Raising a lower bound one Pauli string at a time: one N=O bond and two N–H σ bonds of the cation [NH2+]=O with its N–O bond stretched to 1.80 Å

The cation H₂NO⁺ (SMILES [NH2+]=O), with its N–O bond stretched from 1.16 to 1.80 Å. Bond lengths in Å: N–H3, N–H4 1.06. We keep 8 electrons in 8 delocalized RHF/def2-SVP orbitals, named by their main parts, and freeze the other 8. Filled in the mean field: 1 = σ(N–H3) + σ(N–H4), 2 = σ(N–H3) − σ(N–H4), 3 = σ(N–O), 4 = π(N–O). Empty: 5 = π*(N–O), 6 = σ*(N–O), 7 = σ*(N–O) − σ*(N–H3) − σ*(N–H4), 8 = σ*(N–H3) − σ*(N–H4).

We keep only the states in which each of the orbital pairs (1, 7), (2, 8), (3, 6) and (4, 5) holds one up and one down electron. Each electron is then a qubit, which is 0 in the first orbital of its pair and 1 in the second. Qubits 1, 2, 3 and 4 are the pairs' up electrons, and 5, 6, 7 and 8 their down electrons. Leaving out states can only raise the energy, so a lower bound for these qubits is not one for the whole active space. In Pauli strings, with rounded coefficients in millihartree and without its constant or any very small terms, H is defined as the average of this sum and its image under the exchange of qubits 1 ↔ 5, 2 ↔ 6, 3 ↔ 7 and 4 ↔ 8:
114 X1 − 1169 Z1 − 141 X2 − 832 Z2 − 257 X3 − 350 Z3 − 226 X4 − 156 Z4 − 40 X1Z2 + 65 Y1Y2 + 3 Z1X2 − 57 Z1Z2 − 85 X1X3 + 19 X1Z3 + 9 Z1X3 − 9 Z1Z3 − 56 X1X4 − 9 X1Z4 + 2 Y1Y4 + 2 Z1X4 − 2 Z1Z4 + 78 X1X5 − 41 X1Z5 + 26 Z1Z5 − 134 X1X6 − 25 X1Z6 + 93 Z1X6 + 23 Z1Z6 − 53 X1X7 − 4 X1Z7 + 31 Z1X7 − 4 Z1Z7 − 96 X1X8 − 14 X1Z8 + 42 Z1X8 + 9 Z1Z8 + 84 X2X3 − 4 X2Z3 + 8 Y2Y3 + 18 Z2X3 − 6 Z2Z3 + 87 X2X4 + 15 X2Z4 + 14 Z2X4 + 3 Z2Z4 + 132 X2X6 + 33 X2Z6 + 12 Z2Z6 + 78 X2X7 − 16 X2Z7 + 9 Z2X7 + 3 Z2Z7 + 104 X2X8 + 17 X2Z8 + 20 Z2X8 + 4 Z2Z8 + 303 X3X4 + 83 X3Z4 − 5 Y3Y4 + 19 Z3X4 + 3 Z3Z4 + 195 X3X7 + 12 X3Z7 + 8 Z3Z7 + 340 X3X8 + 95 X3Z8 + 12 Z3X8 + 7 Z3Z8 + 216 X4X8 + 118 X4Z8 + 18 Z4Z8

E₀ is the lowest eigenvalue of this H. Its energy is linear in the moments, the expectation values of Pauli strings. As H is real, we can take the state to be real, so that strings with an odd number of Y's have moment zero. We also average the state over the exchange, so that a string and its image have the same moment. Minimizing ⟨H⟩ over all values of the moments that meet a chosen set of necessary conditions is a semidefinite program, and gives a lower bound (the moment or sum-of-squares hierarchy, or bootstrap).

The conditions that we impose are:
- Box bounds: every moment is within ±1.
- The square O†O has ⟨O†O⟩ ≥ 0 for every real combination O of the operators in a chosen basis, so that their moment matrix ⟨A†B⟩ is positive semidefinite. The basis can hold 1 and any string on one or two qubits, times i if it has an odd number of Y's. Products follow from X² = Y² = Z² = 1, XY = iZ, YZ = iX and ZX = iY. A moment enters the program when it first appears in H or in a condition, so a larger basis can bring new unknowns. So we test a candidate on the known part of its matrix, leaving out the operators whose products with it are new moments.

This H is small enough to diagonalize, so we do that first. To make a trial state, we take the main kets of the exact lowest state, and optimize and round their amplitudes. This trial state, which we don't normalize, gives an upper bound. Its kets give the qubits in order, with Z = 1 on 0 and Z = −1 on 1.
ψ = 100|00000000⟩ − 54|00010001⟩ − 19|00100010⟩ − 17|00010000⟩ − 17|00000001⟩ − 16|00010010⟩ − 16|00100001⟩ + 15|00110011⟩ + 7|00100000⟩ − 7|01000100⟩ + 7|00000010⟩ − 5|00110001⟩ − 5|00010011⟩ + 4|01010101⟩ − 3|10001000⟩ + 3|01001000⟩ + 3|10000100⟩ + 2|10100000⟩ + 2|00011000⟩ − 2|00010100⟩ + 2|00110010⟩ + 2|00001010⟩ + 2|01100110⟩ + 2|10000001⟩ − 2|01000001⟩ + 2|10011001⟩ − 2|01011001⟩ − 2|10010101⟩ + 2|00100011⟩ − |01100000⟩ − |00100100⟩ + |01010100⟩ − |01000010⟩ − |00000110⟩ + |01010110⟩ − |10110001⟩ + |01110001⟩ + |01000101⟩ + |01100101⟩ + |00110101⟩ + |01010011⟩ − |00011011⟩ + |00010111⟩ − |01110111⟩
Its energy is U ≈ −2698.489, and its correlation energy, counted from its first ket, is 229. By the gap we mean U minus the lower bound, and by a gain or loss a rise or fall of the lower bound. We also use E₀ to judge our progress and decide when to stop.

We start with these operators in the basis:
Basis: 1, X1, Z1, X2, Z2, X3, Z3, X4, Z4, X5, Z5, X6, Z6, X7, Z7, X8, Z8, X1Z2, Y1Y2, Z1Z2, X1X3, X1X4, X1X5, X1Z5, Z1X5, X1X6, Z1X6, X1X7, Z1X7, X1X8, Z1X8, X2X3, X2X4, X2X5, X2Z5, X2X6, X2Z6, Z2X6, X2X7, X2X8, X3X4, X3Z4, X3X5, X3Z5, X3X6, X3X7, X3X8, X3Z8, X4X5, X4Z5, X4X6, X4X7, Z4X7, X4X8, X4Z8, Z4X8, X5Z6, Y5Y6, Z5Z6, X5X7, X5X8, X6X7, X6X8, X7X8, X7Z8
The bound is then −2738.1.

At each step we look for single operators or small groups that would rule out the current minimizer, and shortlist them, mainly by cheap estimates that use ψ. We try each candidate by solving again, and keep the one that raises the bound most per operator. Those that we show or work through are picked afterwards: the winner, and a sample that favours large gains and violations. Choices are made before rounding, and ties or very near ties are broken arbitrarily. Gains, losses and computed bounds follow from the rounded gaps, so a very small gain or loss shows as zero. Moments, matrix entries, weights and other diagnostics are each rounded from unrounded values, so they can disagree in the last digits, or show as zero when small. Numbers are computed in floating point unless they are called proved. Proved bounds are rounded outwards, and the windows between them come from the printed numbers, as do percentages. By the minimizer we mean the optimal moments, taken near their analytic centre if they aren't unique.

The dual solution is a certificate: it writes ⟨H⟩ as the bound plus nonnegative terms, such as weighted squares. A term's slack is its value in ψ, so the slacks add up to the gap and show where the bound, or ψ, falls short. In a tight certificate, an operator's square can therefore have a large weight only if the operator nearly annihilates ψ. A certificate's split into squares isn't unique, so squares that we quote in different places can come from different splits. In tables, O combines the new operators, and perhaps some already in the basis, so that its square has a negative average at the minimizer.

Step 1. The gap is 39.6. We try 30 candidates, and show 9.
Terms with most slack, taking at most one from each block: 8.0(1 + ⟨Y2Y3⟩) has 8; the square of Z3 − Z7 − 0.56 X3X8 + 0.56 X4X7 + … with weight 34 has 5.
The off-diagonal moments that lower the minimizer's energy most, relative to ψ, are ⟨X3X8⟩ = −0.276 (−0.252 in ψ; coefficient 340 in ⟨H⟩, counting every term with this moment), ⟨Y2Y3⟩ = −1 (0.03 in ψ; coefficient 8 in ⟨H⟩) and ⟨X3X4⟩ = 0.129 (0.153 in ψ; coefficient 303 in ⟨H⟩).
add | O | ⟨O†O⟩ | in ψ | gain
iX2Y3 | Z2 − 0.7 Z6 − 0.7 iX2Y3 | −0.80 | 0.63 | 10.0
iY2X3 | iY2X3 − 0.7 Z3 + 0.7 X2X3 | −0.80 | 0.64 | 13.6
iY2Z3 | iY2Z3 + 0.8 X3 + 0.6 X2 | −0.62 | 1.0 | 10.0
Z2Z3 | Z2Z3 − 0.7 Z3 − 0.7 X2X3 | −0.80 | 0.64 | 8.4
iZ2Y6, iZ2Y7 | iZ2Y6 + 0.7 X6 + 0.7 iZ2Y7 | −0.80 | 0.63 | 15.9
Y3Y4 | Y3Y4 + 0.8 Z3 − 1.3 | −1.0 | 1.2 | 4.2
iX6Y7 | Z6 − 0.7 Z2 − 0.7 iX6Y7 | −0.80 | 0.63 | 10.0
iY6X7 | iY6X7 − 0.7 Z7 + 0.7 X6X7 | −0.80 | 0.64 | 13.6
iY7Z8 | iY7Z8 − 0.8 X8 + 0.6 X7Z8 | −0.60 | 0.75 | 5.6
We keep iY2X3. To see why iY2X3 and X2X3 go together, note that iY2X3|00000000⟩ = −X2X3|00000000⟩. So this ket of ψ is annihilated by iY2X3 + X2X3. Its square averages to 0.026 in ψ, against 1.0 for iY2X3 alone. The new certificate has iY2X3 in the square of X2X3 + 0.98 iY2X3 + 0.15 X3X6 + 0.13 X3X8 + …, with weight 135.

If a square averages to −v at the minimizer, forcing it up to zero should raise the bound by about kv²/2, where k is its stiffness. A new operator often gains more than that, since it allows other squares too. One extra solve gives the stiffness of every square: 1/k = gᵀ(∇²Φ)⁻¹g, where g is the gradient of that average with respect to the independent moments, and Φ = −μ Σ log det is the interior-point solver's barrier, summed over the blocks and scalar inequalities, at the central path's point with μ = gap/200. These estimates can be a poor guide, so we leave them out at steps where box bounds account for much of the gap.

Step 2. The gap is 25.96. We try 31 candidates, and show 6.
Terms with most slack: the square of Z7 − Z3 + 0.57 X3X8 − 0.56 X4X7 + … with weight 34 has 5; 5.0(1 − ⟨Y3Y4⟩) has 4.4; 2.0(1 + ⟨Y1Y4⟩) has 2.0.
Off the diagonal, the energy is lowered most by ⟨X3⟩ = 0.17 (0.13 in ψ; coefficient −257 in ⟨H⟩), ⟨X3X8⟩ = −0.278 (−0.252 in ψ; coefficient 340 in ⟨H⟩), ⟨X3X4⟩ = 0.129 (0.153 in ψ; coefficient 303 in ⟨H⟩) and ⟨Y3Y4⟩ = 1 (0.13 in ψ; coefficient −5 in ⟨H⟩).
The minimizer has ⟨Y3Y4⟩ = 1 (0.13 in ψ; coefficient −5 in ⟨H⟩) and ⟨Z1Z7⟩ = 0.84. For O = Z3 + 0.8 iX3Y4 − 0.6 Z5,
⟨O†O⟩ = 2 − 1.6⟨Y3Y4⟩ − 1.2⟨Z1Z7⟩ = 2.00 − 1.60 − 1.01 = −0.61, against 0.75 in ψ.
Adding iX3Y4 would bring in the new moment ⟨Y2Y4⟩, and give the enlarged matrix the lowest eigenvalue −0.63, whose eigenvector's square has stiffness 140, which suggests a gain of 28, except that a gain can't exceed the gap. It gains 6.87.
Other candidates:
add | lowest eigenvector of the enlarged matrix | eigenvalue −v | eigenvector's square in ψ | k | kv²/2 | gain
iY3, iY4 | 0.6 iY4 − 0.6 iY3 + 0.2 Z4X8 − 0.2 Y1Y2 + … | −0.77 | 0.16 | 19 | 5.6 | 13.47
iX1Y4 | 0.7 Z1 − 0.5 iX1Y4 − 0.2 X1X4 − 0.1 Z5 + … | −0.66 | 0.21 | 46 | 10 | 2.84
iZ2Y3, iZ2Y4 | 0.6 iZ2Y4 − 0.6 iZ2Y3 + 0.3 Z4X8 − 0.3 X3 + … | −0.60 | 0.16 | 130 | 23 | 7.68
iY3Z4 | 0.6 X4 − 0.6 iY3Z4 − 0.3 X3Z4 + 0.2 Z1X8 + … | −0.54 | 0.18 | 81 | 12 | 5.13
iX7Y8 | 0.7 Z7 + 0.6 iX7Y8 + 0.2 X7X8 − 0.1 Z3 + … | −0.63 | 0.19 | 140 | 28 | 6.87
We keep iX3Y4. The new certificate has iX3Y4 in the square of X3X4 + 0.98 X4 + 0.64 iX3Y4 − 1.08 + …, with weight 13.

Step 3. The gap is 19.09. We try 29 candidates, and show 8.
Terms with most slack: the square of Z7 − 0.64 Z3 − 0.58 X4X7 + 0.55 X3X8 + … with weight 45 has 4.1; 2.0(1 + ⟨Y1Y4⟩) has 2.0.
Off the diagonal, the energy is lowered most by ⟨X3X8⟩ = −0.283 (−0.252 in ψ; coefficient 340 in ⟨H⟩), ⟨X3⟩ = 0.17 (0.13 in ψ; coefficient −257 in ⟨H⟩), ⟨X1Z8⟩ = 0.23 (0.01 in ψ; coefficient −14 in ⟨H⟩) and ⟨X1Z3⟩ = −0.14 (−0.01 in ψ; coefficient 19 in ⟨H⟩).
The minimizer has ⟨Y1Y4⟩ = −1 (−0.02 in ψ; coefficient 2 in ⟨H⟩) and ⟨Z1⟩ = 0.99. For O = iY1 + 0.7 X1 + 0.7 iY4,
⟨O†O⟩ = 1.98 − 1.4⟨Z1⟩ + 1.4⟨Y1Y4⟩ = 1.98 − 1.39 − 1.40 = −0.81, against 0.56 in ψ.
Adding iY1 and iY4 would bring in the new moments ⟨Y1X3Y4⟩ and ⟨Y2X3Y4⟩, and give eigenvalue −0.72 and stiffness 35, so we expect 9.1. They gain 8.54, and separately they gain 4.45 and 3.58.
Other candidates:
add | eigenvector | −v | in ψ | k | kv²/2 | gain
iY3 | 0.6 iY3 + 0.4 X3 + 0.3 X3Z5 − 0.3 Z3 + … | −0.25 | 0.26 | 11 | 0.34 | 5.97
iY1X4 | 0.6 iY1X4 − 0.6 Z4 + 0.3 X1X4 − 0.1 X2X6 + … | −0.64 | 0.25 | 27 | 5.5 | 3.49
Z1Z4 | 0.7 Z1Z4 − 0.6 X1X4 − 0.3 Z4 − 0.2 X1X8 + … | −0.54 | 0.26 | 61 | 8.9 | 2.24
iY1Z5, iY4Z5 | 0.7 iY1Z5 + 0.6 iY4Z5 + 0.2 Z4X8 + 0.2 X1Z5 + … | −0.69 | 0.11 | 57 | 14 | 6.46
iX5Y8 | 0.7 Z5 − 0.5 iX5Y8 − 0.2 X5X8 − 0.1 Z2 + … | −0.64 | 0.21 | 58 | 12 | 2.53
iY5X8 | 0.6 iY5X8 − 0.6 Z8 + 0.4 X5X8 − 0.1 X2X6 + … | −0.64 | 0.25 | 29 | 5.9 | 3.47
Z5Z8 | 0.7 Z5Z8 − 0.6 X5X8 − 0.3 Z8 − 0.2 X4X5 + … | −0.54 | 0.26 | 61 | 8.9 | 2.24
We keep iY3. Note that iY3|00000000⟩ = −X3|00000000⟩. So this ket of ψ is annihilated by iY3 + X3. Its square averages to 0.25 in ψ, against 1.0 for iY3 alone. The new certificate has iY3 in the square of X3 + 0.9 iY3 + 0.44 X7 − 0.2 Z3 + …, with weight 111, and its cross terms with iY3 supply −41 of the coefficient −257 of ⟨X3⟩ in ⟨H⟩.

Step 4. The gap is 13.12. We try 29 candidates, and show 8.
(a) The minimizer has ⟨Y1Y4⟩ = −1 (−0.02 in ψ; coefficient 2 in ⟨H⟩) and ⟨Z1⟩ = 0.99. For O = iY1X3 + 0.7 X1X3 + 0.7 iX3Y4,
⟨O†O⟩ = 1.98 − 1.4⟨Z1⟩ + 1.4⟨Y1Y4⟩ = 1.98 − 1.39 − 1.40 = −0.81, against 0.56 in ψ.
Adding iY1X3 would bring in the new moment ⟨Y1Y3⟩, and give eigenvalue −0.54 and stiffness 64, so we expect 9.3. It gains 5.79.
(b) The minimizer has ⟨Z1Z4X5⟩ = 0.26 (0.01 in ψ; coefficient 0 in ⟨H⟩), ⟨X1Z4Z5X8⟩ = 0.20 (0.02 in ψ; coefficient 0 in ⟨H⟩) and ⟨Z1⟩ = 0.993. For O = X1Z5 + 0.9 iY1Z5 − 0.3 Z8 − 0.2 Z4X8,
⟨O†O⟩ = 1.94 − 1.8⟨Z1⟩ − 0.6⟨Z1Z4X5⟩ − 0.4⟨X1Z4Z5X8⟩ = 1.940 − 1.787 − 0.156 − 0.080 = −0.083, against 0.14 in ψ.
Adding iY1Z5 would bring in 7 new moments, and give eigenvalue −0.15 and stiffness 100, so we expect 1.1. It gains 2.95.
Gains from other candidates: iY1 → 3.46; iX1Y4 → 2.59; Z1Z4 → 2.32; iY1Z5 and iY4Z5 → 5.00; iX5Y8 → 2.57; Y5Y8 → 2.06.
We keep iY1X3. Note that iY1X3|00000000⟩ = −X1X3|00000000⟩. So this ket of ψ is annihilated by iY1X3 + X1X3. Its square averages to 0.009 in ψ, against 1.0 for iY1X3 alone. The new certificate has iY1X3 in the square of X1X3 + 0.99 iY1X3 + 0.08 iY2X3 − 0.07 X3X8 + …, with weight 259.

Step 5. The gap is 7.33. We try 29 candidates, and show 8.
Terms with most slack: the square of X3 + 0.87 iY3 + 0.45 X7 + 0.31 X8 + … with weight 112 has 2.1.
(a) The minimizer has ⟨Y1Y2Z8⟩ = −0.43 (0.00 in ψ; coefficient 0 in ⟨H⟩) and ⟨Z2⟩ = 0.98. For O = Y1Y2 − 0.9 iY1X2 + 0.4 Z8,
⟨O†O⟩ = 1.97 − 1.8⟨Z2⟩ + 0.8⟨Y1Y2Z8⟩ = 1.970 − 1.764 − 0.344 = −0.138, against 0.19 in ψ.
Adding iY1X2 would bring in the new moments ⟨Y1X2Y3⟩ and ⟨Y1X2X3Y4⟩, and give eigenvalue −0.30 and stiffness 1.7, so we expect 0.08. It gains 0.36.
(b) The minimizer has ⟨Y1Y2X3⟩ = 0.044 (0.00 in ψ; coefficient 0 in ⟨H⟩), ⟨Z1⟩ = 0.993, ⟨Z2Z6⟩ = 0.987 and ⟨X1X2X3Z6⟩ = 0.004. For O = X1X3 + iY1X3 − 0.9 iY2 − 0.9 X2Z6,
⟨O†O⟩ = 3.62 − 2⟨Z1⟩ − 1.8⟨X1X2X3Z6⟩ − 1.8⟨Y1Y2X3⟩ − 1.62⟨Z2Z6⟩ = 3.620 − 1.986 − 0.007 − 0.079 − 1.599 = −0.051, against 0.019 in ψ.
Adding iY2 would bring in the new moment ⟨Y2X3Y4⟩, and give eigenvalue −0.079 and stiffness 73, so we expect 0.23. It gains 1.39.
Gains from other candidates: iY6 → 1.37; iY2Z5 → 0.63; iZ2Y6 → 0.71; iY3X6 → 0.56; X3Z7 → 0.66; iY5X6 → 0.36.
We keep iY2. Note that iY2|00000000⟩ = −X2|00000000⟩. So this ket of ψ is annihilated by iY2 + X2. Its square averages to 0.026 in ψ, against 1.0 for iY2 alone. The new certificate has iY2 in the square of X2 + 0.93 iY2 + 0.2 Z2 − 0.28 + …, with weight 319.

Step 6. The gap is 5.94. We try 29 candidates, and show 9.
add | eigenvector | −v | in ψ | k | kv²/2 | gain
iY1Z2 | 0.7 iY1Z2 + 0.4 X1Z2 − 0.3 Z4X7 − 0.2 X2X4 + … | −0.10 | 0.090 | 12 | 0.06 | 0.28
iY2X6 | 0.7 X2X6 + 0.5 iY2X6 + 0.3 X3Z8 + 0.3 Z4X7 + … | −0.24 | 0.14 | 1.5 | 0.04 | 0.13
Z3Z4 | 0.5 X3X4 + 0.4 X3X8 + 0.3 Z3Z4 + 0.3 + … | −0.010 | 0.0066 | 2300 | 0.12 | 0.19
X3Z7 | 0.6 X1X3 + 0.6 iY1X3 − 0.4 X3Z7 − 0.2 iY3 + … | −0.015 | 0.0090 | 780 | 0.09 | 0.16
iX3Y8 | 0.5 iX3Y8 − 0.3 iX3Y4 + 0.3 X3X8 − 0.3 Z4X8 + … | −0.046 | 0.044 | 69 | 0.07 | 0.51
Y4Y8 | 0.4 Y4Y8 − 0.4 X4X8 + 0.2 Z8 − 0.8 + … | −0.056 | 0.0071 | 160 | 0.25 | 0.48
iZ4Y8 | 0.6 X4 − 0.5 iZ4Y8 − 0.4 Z4X8 + 0.3 X8 + … | −0.10 | 0.11 | 15 | 0.08 | 0.50
Z4Z8 | 0.7 X4X8 + 0.5 Z4Z8 − 0.3 Z8 + 0.4 + … | −0.10 | 0.017 | 58 | 0.29 | 0.59
iX5Y6 | 0.7 Y5Y6 − 0.5 iX5Y6 + 0.2 X3Z4 + 0.2 Z4 + … | −0.30 | 0.23 | 1.2 | 0.05 | 0.18
We keep Z4Z8.

Step 7. The gap is 5.35. We try 29 candidates, and show 11.
Terms with most slack: the square of X2 + 0.9 iY2 + 0.87 X3 + 0.69 iY3 + … with weight 108 has 1.5.
(a) The minimizer has ⟨X1Z2Z4⟩ = 0.051 (0.00 in ψ; coefficient 0 in ⟨H⟩), ⟨Z2⟩ = 0.984 and ⟨X1Z4⟩ = −0.009. For O = X5 + Z8 − X5Z6 − Z6Z8,
⟨O†O⟩ = 4 + 4⟨X1Z4⟩ − 4⟨Z2⟩ − 4⟨X1Z2Z4⟩ = 4.000 − 0.036 − 3.936 − 0.204 = −0.176, against 0.051 in ψ.
Adding Z6Z8 would bring in 22 new moments, and give eigenvalue −0.15 and stiffness 10, so we expect 0.11. It gains 0.24.
(b) The minimizer has ⟨Y1Y2Y5Y6⟩ = −0.40 (0.01 in ψ; coefficient 0 in ⟨H⟩). For O = Y1Y2 − 0.9 iY1X2 + 0.4 Y5Y6,
⟨O†O⟩ = 1.97 − 1.8⟨Z2⟩ + 0.8⟨Y1Y2Y5Y6⟩ = 1.970 − 1.771 − 0.320 = −0.121, against 0.20 in ψ.
Adding iY1X2 would bring in the new moments ⟨Y1X2Y3⟩ and ⟨Y1X2X3Y4⟩, and give eigenvalue −0.26 and stiffness 0.94, so we expect 0.03. It gains 0.16.
Gains from other candidates: iX2Y4 and Y2Y4 → 0.26; Z2Z4 → 0.24; X3Z7 → 0.16; iX3Y8 → 0.21; X4Z6 → 0.10; iY4Z8 → 0.18; X5X6 → 0.22; iY5X6 → 0.16; X6Z8 → 0.20.
We keep Z6Z8. Note that Z6Z8|00000000⟩ = Z8|00000000⟩. So this ket of ψ is annihilated by Z6Z8 − Z8. Its square averages to 0.026 in ψ, against 1.0 for Z6Z8 alone. The new certificate has Z6Z8 in the square of Z6 + 0.88 Z8 − 0.75 Z6Z8 − 1.07 + …, with weight 1.8.

Step 8. The gap is 5.11. We try 28 candidates, and show 8.
(a) The minimizer has ⟨Y1Y2Y5Y6⟩ = −0.46 (0.01 in ψ; coefficient 0 in ⟨H⟩) and ⟨Z2⟩ = 0.98. For O = Y5Y6 − 0.9 iY5X6 + 0.4 Y1Y2,
⟨O†O⟩ = 1.97 − 1.8⟨Z2⟩ + 0.8⟨Y1Y2Y5Y6⟩ = 1.970 − 1.764 − 0.368 = −0.162, against 0.20 in ψ.
Adding iY5X6 would bring in 5 new moments, and give eigenvalue −0.27 and stiffness 0.75, so we expect 0.03. It gains 0.16.
(b) The minimizer has ⟨Y1Y2X4⟩ = 0.20 (0.00 in ψ; coefficient 0 in ⟨H⟩), ⟨Z1⟩ = 0.993 and ⟨X1Z2Z4X7⟩ = 0.12. For O = X1Z2 + iY1Z2 − 0.2 X2X4 − 0.1 Z4X7,
⟨O†O⟩ = 2.05 − 2⟨Z1⟩ − 0.2⟨X1Z2Z4X7⟩ − 0.4⟨Y1Y2X4⟩ = 2.050 − 1.986 − 0.024 − 0.080 = −0.040, against 0.060 in ψ.
Adding iY1Z2 would bring in the new moments ⟨Y1Z2Y3⟩ and ⟨Y1Z2X3Y4⟩, and give eigenvalue −0.10 and stiffness 12, so we expect 0.06. It gains 0.32.
Gains from other candidates: iX1Y2 → 0.18; iY1X2 → 0.16; iY1X4 → 0.21; Z2Z4 → 0.01; iY3X5 → 0.18; X3Z7 → 0.17.
We keep iY1Z2.

Step 9. The gap is 4.79. We try 29 candidates, and show 9.
add | eigenvector | −v | in ψ | k | kv²/2 | gain
iX1Y2 | 0.6 Y1Y2 − 0.5 iX1Y2 − 0.3 Z4 + 0.2 Z6Z8 + … | −0.19 | 0.11 | 1.6 | 0.03 | 0.06
iY1X2 | 0.6 Y1Y2 − 0.5 iY1X2 − 0.2 Z4 + 0.2 Z6Z8 + … | −0.18 | 0.11 | 1.6 | 0.03 | 0.06
iY2Z6 | 0.6 iY2Z6 + 0.5 iY1Z2 + 0.5 X2Z6 + 0.4 X1Z2 + … | −0.0083 | 0.0028 | 1200 | 0.04 | 0.02
iZ2Y6, iX3Y6, iZ4Y5 | 0.5 iX3Y6 + 0.5 X3X6 + 0.3 iZ4Y5 − 0.3 X5X8 + … | −0.15 | 0.077 | 2.0 | 0.02 | 0.13
Y3Y4 | 0.5 X4X8 + 0.4 iX3Y4 − 0.3 Y3Y4 + 0.5 + … | −0.0067 | 0.0028 | 3800 | 0.09 | 0.12
iX3Y6, iZ4Y5 | 0.6 iX3Y6 + 0.6 X3X6 − 0.3 X5X8 + 0.3 iZ4Y5 + … | −0.14 | 0.062 | 2.2 | 0.02 | 0.10
Z3X7 | 0.4 iY3 + 0.4 Z3X7 − 0.3 X1 − 0.3 iY1Z2 + … | −0.010 | 0.0085 | 920 | 0.05 | 0.15
iX4Y8 | 0.6 iX4Y8 + 0.3 Z8 + 0.3 X4X8 − 0.3 X3X7 + … | −0.034 | 0.016 | 150 | 0.09 | 0.46
iY4X8 | 0.5 iY4X8 + 0.4 Z4 + 0.3 X4X8 − 0.3 X3X7 + … | −0.033 | 0.014 | 170 | 0.09 | 0.47
We keep iY4X8. The new certificate has iY4X8 in the square of iY4X8 + 0.82 Z4 + 0.65 X4X8 − 0.6 X4 + …, with weight 20, and its cross terms with iY4X8 supply 33 of the coefficient 216 of ⟨X4X8⟩ in ⟨H⟩.

Step 10. The gap is 4.32. We try 29 candidates, and show 10.
add | eigenvector | −v | in ψ | k | kv²/2 | gain
X1X2 | 0.6 X1X2 + 0.6 Y1Y2 − 0.3 X4X7 + 0.3 X4X8 + … | −0.22 | 0.10 | 2.1 | 0.05 | 0.07
iY1X2 | 0.7 Y1Y2 − 0.6 iY1X2 − 0.3 Y5Y6 − 0.2 X6X8 + … | −0.20 | 0.20 | 0.56 | 0.01 | 0.04
iY1X7 | 0.6 X1X7 + 0.5 iY1X7 − 0.4 X2X4 − 0.2 X2X8 + … | −0.11 | 0.081 | 4.6 | 0.03 | 0.08
iY2Z6 | 0.6 iY2Z6 + 0.5 X2Z6 + 0.5 iY1Z2 + 0.4 X1Z2 + … | −0.0066 | 0.0033 | 1100 | 0.02 | 0.02
Z3X4 | 0.5 iY3 + 0.4 X3 + 0.3 X3Z4 − 0.3 Z3X4 + … | −0.0080 | 0.0034 | 2500 | 0.08 | 0.19
Z3X7 | 0.5 iY3 + 0.4 Z3X7 + 0.3 X2 + 0.3 X3 + … | −0.010 | 0.0053 | 1400 | 0.07 | 0.37
X5X6 | 0.6 X5X6 + 0.6 Y5Y6 − 0.4 X3X8 + 0.3 X4X8 + … | −0.23 | 0.084 | 2.3 | 0.06 | 0.07
iX5Y6 | 0.7 Y5Y6 − 0.6 iX5Y6 − 0.3 Y1Y2 − 0.2 X2X4 + … | −0.20 | 0.20 | 0.57 | 0.01 | 0.04
iY5X8 | 0.7 X5X8 + 0.6 iY5X8 + 0.2 X4X6 − 0.2 X3X6 + … | −0.10 | 0.081 | 6.1 | 0.03 | 0.08
iY6X8 | 0.7 X6X8 + 0.6 iY6X8 + 0.2 X4X5 − 0.2 X3X5 + … | −0.12 | 0.13 | 3.2 | 0.02 | 0.10
We keep Z3X7.

With 10 operators added, the bound is −2702.44 and the gap is 3.95. We stop here, because little is left to gain in this way.

A cheaper search takes the candidate with the highest score per operator at each step, without trying the others. Let −v be the lowest eigenvalue that the candidate's block would have at the minimizer, and s the average in ψ of that eigenvector's square. From the same start, each score picks up to 10 operators, and stops sooner if it finds no candidate that fits. These are its picks, and the gap after each:
By the violation v: iY2X3 → 25.96; iX1Y4 → 23.12; iX3Y4 → 16.56; iX1Y2 → 14.79; iX4Y8 → 12.24; iY3 → 7.10; iX2Y5 → 6.90; iY5 → 5.22; iX2Y6 → 5.12; iY3X8 → 4.93.
By the relative violation v/(v + s): iX2Y3 → 29.60; Z7X8 → 24.57; iY1Z2 → 20.53; iZ2Y4 → 18.13; X3Z7 → 16.44; Z6Z7 → 15.98; Z1X2 → 14.94; Z4Z8 → 14.01; iY2X6 → 13.41; Y1Y6 → 13.31.
By their product v²/(v + s): iY2X3 → 25.96; iX1Y4 → 23.12; iX3Y4 → 16.56; X5X6 → 14.75; iX4Y8 → 12.21; X1X2 → 12.17; iY3 → 7.05; iY1X5 → 6.89; iY5 → 5.22; iX2Y6 → 5.12.
The search above left 3.95 after 10 operators.

The sum-of-squares certificate for the conditions that we chose, rounded to rational numbers and verified in exact arithmetic, proves E₀ ≥ −2702.45. These are some of its main squares:
weight | operator | slack
346 | X2 + 0.97 iY2 + 0.22 Z2 − 0.26 + … | 0.74
310 | X1X3 + 0.99 iY1X3 − 0.17 X2X3 − 0.14 iY2X3 + … | 0.92
103 | iY3 + 0.94 X3 + 0.5 X8 + 0.38 X4 + … | 0.51
94 | Z5 + 0.14 Z1 − 0.08 X1X5 − 1.05 + … | 0.27
90 | Z1 + 0.07 X8 − 0.07 Z2 − 1.09 + … | 0.27
52 | X4X8 + 0.34 X7X8 + 0.31 X4Z8 + 0.9 + … | 0.25

With the trial state, we have proved −2702.45 ≤ E₀ ≤ −2698.48, a window of 3.97, or 1.7% of ψ's correlation energy. Our earlier diagonalization gave E₀ ≈ −2701.57, so the lower bound is off by 0.88 and the upper by 3.09.